Bottom of the lowest band, from local energies, in a body-centred tetragonal lattice with space group I4cm

A particle in the infinite continuum has H = −∇² + V, where

V = −C₁ + 0.6 C₂
C₁ = sin 2z
C₂ = sin 2x sin y cos z − sin x sin 2y cos z

The coordinates are the phases bᵢ·r of the conventional cell's reciprocal basis, so ∇² = ∂x² + ∂y² + 0.75∂z², with energies in units of ħ²b₁²/2m. Reciprocal vectors G = (h, j, l) have integer entries with h + j + l even, and |G|² = h² + j² + 0.75l². Bound the least energy E₀, which is measured from V's mean.

Bounds are rounded outwards (lower ones down, upper ones up). Percentages come from the printed numbers.

Term by term V ≥ −(1×1 + 0.6×2) = −2.2, and subdividing the cell proves V ≥ v = −1.7. To improve on E₀ ≥ −1.7, write H = (∇ + ∇S)†·(∇ + ∇S) + ε, with S real and periodic. Here ε = V + ∇²S − |∇S|² is the local energy of exp(−S). The first term is nonnegative and annihilates exp(−S), so min ε ≤ E₀ ≤ max ε (Barta).

Build S from C₁ and C₂. Each symmetrized wave C below has −∇²C = tC, so its coefficient in ∇Cᵢ·∇Cⱼ is that in CᵢCⱼ times (tᵢ + tⱼ − t)/2.

wave | t | size at most
C₁ | 3 | 1
C₂ | 5.75 | 2
C₃ = cos x cos y | 2 | 1
C₄ = cos 2z | 3 | 1
C₅ = cos 2x + cos 2y | 4 | 2
C₆ = cos x cos y cos 2z | 5 | 1
C₇ = sin 2x sin y sin z − sin x sin 2y sin z | 5.75 | 2
C₈ = cos 2x cos 2z + cos 2y cos 2z | 7 | 2
C₉ = cos 3x cos y + cos x cos 3y | 10 | 2
C₁₀ = sin 2x sin y sin 3z − sin x sin 2y sin 3z | 11.75 | 2
C₁₁ = cos 4z | 12 | 1
C₁₂ = cos 3x cos y cos 2z + cos x cos 3y cos 2z | 13 | 2
C₁₃ = cos 4x + cos 4y | 16 | 2
C₁₄ = cos 3x cos 3y | 18 | 1
C₁₅ = cos 4x cos 2z + cos 4y cos 2z | 19 | 2
C₁₆ = cos 4x cos 2y + cos 2x cos 4y | 20 | 2
C₁₇ = cos 3x cos 3y cos 2z | 21 | 1
C₁₈ = cos 4x cos 2y cos 2z + cos 2x cos 4y cos 2z | 23 | 2

C₁² = 1/2 − (1/2) C₁₁, so |∇C₁|² = 3/2 + (3/2) C₁₁
C₁C₂ = (1/2) C₇ + (1/2) C₁₀, so ∇C₁·∇C₂ = (3/4) C₇ − (3/4) C₁₀
C₂² = 1/4 − (1/4) C₃ + (1/4) C₄ − (1/8) C₅ − (1/4) C₆ − (1/8) C₈ + (1/4) C₉ + (1/4) C₁₂ − (1/8) C₁₃ − (1/4) C₁₄ − (1/8) C₁₅ + (1/8) C₁₆ − (1/4) C₁₇ + (1/8) C₁₈, so |∇C₂|² = 23/16 − (19/16) C₃ + (17/16) C₄ − (15/32) C₅ − (13/16) C₆ − (9/32) C₈ + (3/16) C₉ − (3/16) C₁₂ + (9/32) C₁₃ + (13/16) C₁₄ + (15/32) C₁₅ − (17/32) C₁₆ + (19/16) C₁₇ − (23/32) C₁₈

For S = s₁C₁ + s₂C₂, ε has mean −1.5 s₁² − 1.4375 s₂², and its terms include C₁ times −1 − 3 s₁ and C₂ times 0.6 − 5.75 s₂.

The coefficients −1/3 and 12/115 would make ∇²S cancel V. Tuned for a term-by-term estimate, S = −0.33 C₁ + 0.1 C₂ gives
ε = −0.177725 − 0.01 C₁ + 0.025 C₂ + 0.011875 C₃ − 0.010625 C₄ + 0.0046875 C₅ + 0.008125 C₆ + 0.0495 C₇ + 0.0028125 C₈ − 0.001875 C₉ − 0.0495 C₁₀ − 0.16335 C₁₁ + 0.001875 C₁₂ − 0.0028125 C₁₃ − 0.008125 C₁₄ − 0.0046875 C₁₅ + 0.0053125 C₁₆ − 0.011875 C₁₇ + 0.0071875 C₁₈.
The waves add up to at most 0.5345 in size, so E₀ ≥ −0.713.

Tuned for the true minimum, S = −0.25 C₁ + 0.11 C₂ gives
ε = −0.11114375 − 0.25 C₁ − 0.0325 C₂ + 0.01436875 C₃ − 0.01285625 C₄ + 0.005671875 C₅ + 0.00983125 C₆ + 0.04125 C₇ + 0.003403125 C₈ − 0.00226875 C₉ − 0.04125 C₁₀ − 0.09375 C₁₁ + 0.00226875 C₁₂ − 0.003403125 C₁₃ − 0.00983125 C₁₄ − 0.005671875 C₁₅ + 0.006428125 C₁₆ − 0.01436875 C₁₇ + 0.008696875 C₁₈.
Subdivision proves −0.382 ≤ ε ≤ 0.28 everywhere.

Since min ε is concave in S, it can be maximized numerically, and then proved by subdivision. The listed waves join S in order of their terms' sizes in the last ε above. The shortfall is measured from the upper end of −0.17519 ≤ E₀ ≤ −0.17518, which Ritz's method and a Schur complement give in 559 fully symmetric functions (the ground state is positive, so it has that symmetry).

waves in S | rounded coefficients of C₁, C₂ | E₀ ≥ | relative shortfall | time
C₁ and C₂ | −0.24, 0.11 | −0.381 | 117% | 92 ms
+ C₇, C₁₁ | −0.31, 0.099 | −0.255 | 46% | 0.2 s
+ C₃, C₁₀, C₁₈ | −0.32, 0.10 | −0.228 | 30% | 0.9 s
+ C₄, C₅, C₁₅, C₁₆, C₁₇ | −0.32, 0.10 | −0.208 | 19% | 0.6 s
+ C₆, C₈, C₉, C₁₂, C₁₃, C₁₄ | −0.32, 0.10 | −0.197 | 12% | 0.7 s
+ 18 more from the previous row's ε | −0.32, 0.10 | −0.1816 | 3.7% | 1.4 s

Add one wave to C₁ and C₂ and optimize again, for six of the 16 others. C₃ with a rounded coefficient of 0.045 gives E₀ ≥ −0.360 (removing 10% of the shortfall), C₇ with 0.0067 gives −0.338 (21%), C₁₀ with −0.0033 gives −0.338 (21%), C₁₁ with −0.013 gives −0.286 (46%), C₁₇ with −0.0023 gives −0.357 (12%) and C₁₈ with 0.0012 gives −0.371 (4.9%).

Second-order perturbation theory gives −1²×(1/2)/3 − 0.6²×(1/4)/5.75 ≈ −0.1823, which is provably too low, by about 4.1% of |E₀|.